Sums of squares for a spin-½ chain with XXZ, YZY and ZIZ terms

Each site n ∈ ℤ has a spin ½, with Pauli matrices Xₙ, Yₙ, Zₙ, and

H = Σₙ [−XₙXₙ₊₁Zₙ₊₂ − YₙZₙ₊₁Yₙ₊₂ − ZₙZₙ₊₂].

Bound the ground-state energy per site, e, by writing H as a constant plus squares.

Bounds are rounded outwards (lower ones down, upper ones up), but values after ≈ are rounded to the nearest. Gaps come from the printed numbers.

Term by term, e ≥ −3. Anticommuting terms do better, with a term shared among its translates where that helps: (−(1/3)X₁X₂Z₃ − Z₁Z₃ − (1/3)X₂X₃Z₄ − (1/3)X₃X₄Z₅ − Y₃Z₄Y₅)² = 7/3, so e ≥ −√(7/3) ≥ −1.528.

A square A†A has a nonnegative mean, and a Pauli string's lies in [−1, 1]. Write ≃ for equality once summed over translates.
A = 9 − 6Z₁Z₃ − 2X₁X₂Z₃ − 2X₂X₃Z₄ − 2X₃X₄Z₅ − 6Y₃Z₄Y₅ has A†A = 165 − 108Z₁Z₃ − 36X₁X₂Z₃ − 36X₂X₃Z₄ − 36X₃X₄Z₅ − 108Y₃Z₄Y₅ ≃ 165 − 108Z₁Z₃ − 108X₁X₂Z₃ − 108Y₁Z₂Y₃.
The summand of H is then ≃ (1/108) A†A − 55/36, so e ≥ −55/36 ≈ −1.5278. That does no better than the anticommuting sets.

Matrix-product states of bond dimension χ give e ≤ −1.231 (χ = 2), −1.353 (χ = 4), −1.370 (χ = 8), −1.376 (χ = 16) and −1.377 (χ = 32). The best product state found has −1.000, which puts the correlation energy at about 0.377. Gaps to −1.377 below are fractions of that.

A semidefinite program finds the best squares built from all strings, of limited length, in a window of sites, with leftover terms of H bounded by their size:

most factors | most sites spanned | window | strings | e ≥ | gap | time
1 | 1 | 4 | 13 | −3 | 431% | 0.02 s
1 | 1 | 12 | 37 | −3 | 431% | 0.03 s
2 | 2 | 4 | 40 | −2.106 | 193% | 0.03 s
2 | 2 | 10 | 112 | −2.00001 | 165% | 0.2 s
2 | 3 | 6 | 100 | −1.679 | 80% | 0.1 s
3 | 3 | 4 | 112 | −2.085 | 188% | 0.07 s
3 | 3 | 6 | 208 | −1.522 | 38% | 0.7 s
2 | 3 | 10 | 184 | −1.649 | 72% | 0.5 s
3 | 3 | 8 | 304 | −1.516 | 37% | 3 s
3 | 4 | 6 | 397 | −1.509 | 35% | 3 s

So −1.509 ≤ e ≤ −1.377. The lower bound comes from the row (3, 4, 6), by a separate certificate that is not printed.

uncertified mean | best row's optimum | trial state
XₙXₙ₊₁Zₙ₊₂ | 0.186 | 0.200
YₙZₙ₊₁Yₙ₊₂ | 0.668 | 0.548
ZₙZₙ₊₂ | 0.654 | 0.629